Weighted clusters for the spin-1/2 ring-exchange model on the anisotropic triangular lattice, J = (1, 0.4), K = 0.3

Spins 1/2 sit on the infinite anisotropic triangular lattice. Its 2D cell has one site (A), and A(0,1) is A shifted by (0,1) cells. Each cell's three bonds form two symmetry classes:
class 1, J₁ = 1: A–A(0,1), A–A(1,−1) (making a connected net)
class 2, J₂ = 0.4: A–A(1,0) (making chains)
H = Σ J Sᵢ·Sⱼ + K Σ R counts each bond once, with K = 0.3 and ħ = 1. Each cell has a term R on the ring A–A(0,1)–A(1,0)–A(1,−1). It is the cyclic permutation of the four spins plus its inverse. Bound the ground-state energy per site, e.

Bounds are rounded outwards (lower ones down, upper ones up), and a tiny safety margin can shift even round values. Unless stated otherwise, gaps and percentages come from the printed numbers.

Let c₁, c₂ be the means of ⟨S·S⟩ over each class and r that of ⟨R⟩ over the rings. Then e = 2c₁ + 0.4 c₂ + 0.3 r. One bond has S·S = −3/4, 1/4 at total spin 0, 1, with levels −0.75, 0.25 in class 1; −0.3, 0.1 in class 2. R lies between −2 and 2. Term by term, e ≥ −2 × 0.75 − 0.3 − 0.6 = −2.4000.

Any state bounds e from above. These repeat a unit along the given cell vectors, perhaps with commuting or disjoint gates on top, so that interval arithmetic can evaluate them on the infinite lattice.
optimized unit | repeated by | e ≤
two unentangled spins | (1,0) (1,−2) | −0.4 + 10⁻⁶
one 14-site cluster | (3,−4) (2,2) | −0.5526
one 14-site cluster joined by two 4-site and one 3-site gate | (3,−4) (2,2) | −0.5867

For Anderson's cluster bound, spread one cell's total couplings, 2 for c₁, 0.4 for c₂ and 0.3 for r, over the matching terms in a cluster, to make an operator W. Averaged over its symmetry copies, ⟨W⟩ = e in the ground state, so e ≥ λ for its lowest eigenvalue λ. The weights can be tuned, and other terms added with weights that cancel over equivalent places, since neither changes that average. These are six of 45 clusters tried with tuned weights, each the best trade-off of bound and simplicity in its size range, except V, picked as a weaker contrast:
I, a class-1 bond with four of its eight neighbours: A, A(0,1), A(1,0), A(−1,1), A(1,−1), A(−1,2)
II, a triangle with five of its nine neighbours: A, A(1,0), A(0,1), A(1,−1), A(1,1), A(−1,1), A(0,2), A(−1,2)
III, a triangle with seven of its nine neighbours and one further site: A, A(1,0), A(0,1), A(1,−1), A(0,2), A(−1,2), A(−1,3), A(1,1), A(−1,1), A(0,−1), A(2,−1)
IV, a triangle with seven of its nine neighbours and three further sites: A, A(1,0), A(0,1), A(1,−1), A(0,2), A(−1,2), A(−1,3), A(1,1), A(−1,1), A(0,−1), A(2,−1), A(1,−2), A(2,−2)
V, A with its six neighbours and six further sites: A, A(1,0), A(−1,0), A(0,1), A(0,−1), A(1,−1), A(−1,1), A(1,−2), A(−1,2), A(1,1), A(−1,−1), A(2,−1), A(−2,1)
VI, a class-2 bond with its eight neighbours and six further sites: A, A(1,0), A(0,1), A(1,−1), A(−1,0), A(2,0), A(0,−1), A(1,1), A(−1,1), A(2,−1), A(0,2), A(1,−2), A(−1,2), A(2,−2), A(−1,3), A(2,−3)

The table has certified lower bounds on e, with the number of free weights in brackets. The gap is from a row's best bound to the best trial state's energy, relative to 0.6617, that state's depth below the infinite-temperature energy 0.075.
cluster | sites | bonds by class | equal weights | tuned weights | added pair terms | added four-site terms | gap | seconds
I | 6 | 7+2 | −0.9817 | −0.9601 (3) | none free | −0.9601 (4) | 56% | <0.1
II | 8 | 10+4 | −0.9027 | −0.8229 (7) | −0.8028 (10) | −0.7712 (51) | 28% | 0.3
III | 11 | 14+6 | −0.8402 | −0.7600 (11) | −0.7550 (22) | not run | 25% | 0.5
IV | 13 | 18+7 | −0.8196 | −0.7292 (15) | −0.7233 (34) | not run | 21% | 3
V | 13 | 16+8 | −0.8442 | −0.7640 (6) | −0.7550 (13) | not run | 25% | 1
VI | 16 | 24+9 | −0.7896 | −0.7067 (11) | −0.6999 (26) | not run | 17% | 25
On VI, tuned weights close 41% of the gap from −0.7896 and added pair terms 3.4%.

Number the sites of VI from 1 to 16. Each row's terms share its weight evenly.
for | terms | equal weight | mean in a ground state of that W | tuned weight
c₁ | 1–3, 1–4, 2–3, 2–4 | 1/3 | −0.216 | 0.782
c₁ | 1–7, 1–9, 2–8, 2–10 | 1/3 | −0.090 | 0.414
c₁ | 3–11, 3–13, 4–12, 4–14 | 1/3 | −0.075 | 0.409
c₁ | 5–7, 5–9, 6–8, 6–10 | 1/3 | −0.343 | 0.104
c₁ | 7–12, 8–11, 9–13, 10–14 | 1/3 | −0.205 | 0.192
c₁ | 11–15, 12–16, 13–15, 14–16 | 1/3 | −0.361 | 0.099
c₂ | 1–2 | 2/45 | 0.082 | 0.097
c₂ | 1–5, 2–6 | 4/45 | 0.123 | 0.054
c₂ | 3–8, 3–9, 4–7, 4–10 | 8/45 | −0.135 | 0.209
c₂ | 11–13, 12–14 | 4/45 | 0.177 | 0.04
r | 1–3–2–4 | 1/30 | −0.306 | 0.072
r | 3–11–8–2, 4–2–10–14, 7–1–4–12, 9–13–3–1 | 2/15 | −0.959 | 0.16
r | 2–8–6–10, 5–9–1–7 | 1/15 | −1.706 | 0.044
r | 12–4–14–16, 13–15–11–3 | 1/15 | −1.703 | 0.024
Equal weights let c₁ be −0.361 on 11–15 but −0.075 on the equivalent 3–11. Tuning gives these two terms the weights 0.025 and 0.10, and both means become −0.191 in a mixture of the tuned W's lowest states. For total Sᶻ = 0, 1, 2, 3, 4, W's lowest levels are −0.7066, −0.7042, −0.6927, −0.6633, −0.6293, and no other sector goes below the least of them. With these rounded weights, interval Cholesky factorization proves W ≥ −0.7067, so e ≥ −0.7067.

That optimum still tells apart operators that the lattice makes equivalent. Added terms equalize the sets (a), (b) and (c) in turn, each the best of up to four tried, using seven of the 15 further free weights.
set | added terms | mean just before its turn | weight
(a) | S·S on 1–8, 1–10, 2–7, 2–9 | −0.038 | 0.056
(a) | S·S on 3–5, 3–6, 4–5, 4–6 | −0.021 | 0.017
(a) | S·S on 7–14, 8–13, 9–11, 10–12 | −0.099 | −0.073
(b) | S·S on 1–15, 1–16, 2–15, 2–16 | −0.033 | 0.037
(b) | S·S on 3–12, 3–14, 4–11, 4–13 | −0.025 | 0.021
(b) | S·S on 7–13, 8–14, 9–12, 10–11 | −0.067 | −0.058
(c) | S·S on 1–11, 1–14, 2–12, 2–13 | −0.033 | 0.029
(c) | S·S on 3–7, 3–10, 4–8, 4–9 | −0.030 | 0.014
(c) | S·S on 5–12, 5–13, 6–11, 6–14 | −0.097 | −0.027
(c) | S·S on 7–16, 8–15, 9–15, 10–16 | −0.092 | −0.016
The 14 earlier weights are now 0.773, 0.433, 0.432, 0.078, 0.16, 0.124, 0.113, 0.07, 0.18, 0.037, 0.066, 0.153, 0.046, 0.035. With this rounding, W ≥ −0.7009, so e ≥ −0.7009, a gain of 0.0058. With unrounded weights, the three steps bring 60%, 15% and 25% of the gain. The table's −0.6999 comes from a separate certificate, with all 26 free weights tuned to seven decimals.

The best lower bound is the table's entry for VI with added pair terms, whose certificate isn't printed. So −0.6999 ≤ e ≤ −0.5867, which is 0.1867 to 0.2999 below the unentangled state's −0.4. Diagonalizing 18 sites with periods (5,−2) (1,−4) gives an uncertified −0.6699.
uncertified mean | optimum of cluster VI | best trial state | difference × coefficient in e
c₁ | −0.1935 | −0.1965 | −0.0060
c₂ | 0.0046 | 0.0152 | 0.0042
r | −1.0489 | −0.6664 | 0.1148
The last column adds up to 0.1130, which differs from cluster VI's gap of 0.1132 owing to rounding.

Retuning cluster IV, without added terms, at other values of K gives these bounds, beside its uncertified means:
K | e ≥ | c₁ | c₂ | r
−0.3 | −0.8423 | −0.32 | 0.13 | 0.86
−0.1 | −0.6861 | −0.34 | 0.17 | 0.68
0.1 | −0.5973 | −0.35 | 0.21 | 0.09
0.5 | −0.9675 | −0.17 | −0.03 | −1.23
0.7 | −1.2167 | −0.16 | −0.05 | −1.26
1.1 | −1.7245 | −0.15 | −0.07 | −1.28
Used as a trial state at another K, the original ground state has energy e + (r)(K − 0.3), which can't be below that row's bound. Since e ≤ −0.5867, K = 1.1 gives r ≥ (−1.7245 + 0.5867)/0.8 ≥ −1.423 and K = 0.1 gives r ≤ (−0.5973 + 0.5867)/(−0.2) ≤ 0.053.